A Peierls distortion of the Kondo lattice model on the chain at n = 1

Spin-½ electrons move on an infinite one-dimensional lattice with sites A and B in each cell. Each site i also has a localized spin ½, labelled i′. Each cell's bonds, with the far end's cell offset in brackets, are A–B, B–A(1). Each site has two bonds.

  H = −Σ_bonds t T_ij + Σ_sites J_K S_i·S_i′,

with T_ij = Σ_σ (c†_iσ c_jσ + h.c.) and S_i the spin at i. Here t = 1 and J_K = 0.5. There is n = 1 electron per site, and e is the ground-state energy per site. A static distortion multiplies t by 1 + u on A–B, and by 1 − u on B–A(1), at an elastic cost Ku² per site, with |u| ≤ 1. For which K does the minimum of Φ = e(u) + Ku² provably lie at u ≠ 0, and where?

Bounds on e, Φ and |u| are rounded outwards (lower ones down, upper ones up), and the limits on K down; a tiny safety margin can shift even round values. Gaps come from the printed numbers.

Lower bounds come from Anderson's argument. In a symmetry-averaged state equivalent terms have equal means, so one cell of H has the same mean as any cluster operator h with the same total coefficient for each type of term. That mean is at least the lowest level of h over all particle numbers. All sites are equivalent. At u ≠ 0 only the symmetries that keep the distortion count, so some types split. The coefficients are optimized on the sites A0 B0 A1, and then on A0 B0 A1 B1 A2, there with T_ij and S_i·S_j allowed on further pairs, in 4 s a point. Sites are named by position, so B1 is site B of cell 1. Upper bounds are from matrix-product states of bond dimension up to 56. The gap between the two is given relative to the energy 0.9240 that the undistorted trial state gains over uncorrelated sites, filled at random so as to minimize just the on-site terms. At u = 0 these have energy −0.3750.

At u = 0, with sites numbered from 1 as listed, the coefficients on three sites round to
  h = −2(T_12 + T_23)/2 + S_2·S_2′.
With 0, 1, 2, … electrons the lowest levels are about 0.00, −1.84, −2.868, −2.868, −2.868, −1.84, 0.00. The proved minimum gives e ≥ −2.8683/2 ≥ −1.4342.

At u = 0.5, the coefficients on three sites round to
  h = −1.5 T_12 − 0.5 T_23 + S_2·S_2′.
The levels are about 0.00, −2.00, −3.197, −3.197, −3.197, −2.00, 0.00. The proved minimum gives e ≥ −3.1973/2 ≥ −1.5987.

The table's other lower bounds, including all those on 5 sites, come from separate certificates that are not shown. Unless stated otherwise, what follows uses the better lower bound in each row.
u | lower bound, 3 sites | lower bound, 5 sites | upper bound | gap
0 | −1.4342 | −1.3526 | −1.2990 | 5.8%
0.1 | −1.4411 | −1.3626 | – | –
0.2 | −1.4617 | −1.3915 | −1.3592 | 3.5%
0.3 | −1.4955 | −1.4371 | −1.4166 | 2.2%
0.4 | −1.5415 | −1.4963 | −1.4843 | 1.3%
0.5 | −1.5987 | −1.5664 | −1.5600 | 0.69%
0.6 | −1.6659 | −1.6450 | −1.6420 | 0.32%
0.8 | −1.8261 | −1.8209 | −1.8205 | 0.043%
1 | −2.0134 | −2.0134 | – | –

The lattice distorts if some trial state has Φ below the lower bound at u = 0:
  u = 0.2: (−1.3526 + 1.3592)/0.2² proves it for K < 0.165
  u = 0.3: (−1.3526 + 1.4166)/0.3² proves it for K < 0.711
  u = 0.4: (−1.3526 + 1.4843)/0.4² proves it for K < 0.823
  u = 0.5: (−1.3526 + 1.5600)/0.5² proves it for K < 0.829
  u = 0.6: (−1.3526 + 1.6420)/0.6² proves it for K < 0.803
  u = 0.8: (−1.3526 + 1.8205)/0.8² proves it for K < 0.731
So u ≠ 0 for every K < 0.829. The bound from three sites would reach K < 0.603. If the trial energy at u = 0 were exact, the limit would be 1.505.

A symmetry reverses u, and e is concave in u since H is linear in it. So between grid points e lies above the chords of the lower bounds. At K = 0.66 the best trial state has Φ ≤ −1.6420 + 0.66 × 0.6² ≤ −1.4044.
range of u | slope of the chord | Φ is at least | verdict
0 to 0.1 | −0.1 | −1.3564 | excluded
0.1 to 0.2 | −0.289 | −1.3651 | excluded
0.2 to 0.3 | −0.456 | −1.3777 | excluded
0.3 to 0.4 | −0.592 | −1.3907 | excluded
0.4 to 0.5 | −0.701 | −1.4014 | excluded
0.5 to 0.6 | −0.786 | −1.4075 | possible
0.6 to 0.8 | −0.8795 | −1.4104 | possible
0.8 to 1 | −0.9625 | −1.3985 | excluded
Solving for the crossings, and rounding outwards, leaves 0.52 ≤ |u| ≤ 0.77.

At K = 0.46, u = 0.8 gives Φ ≤ −1.5261, which leaves 0.79 ≤ |u| ≤ 1. At K = 1, u = 0.3 gives Φ ≤ −1.3266, which leaves |u| ≤ 0.47. At K = 4, u = 0 gives Φ ≤ −1.2990, which leaves |u| ≤ 0.14.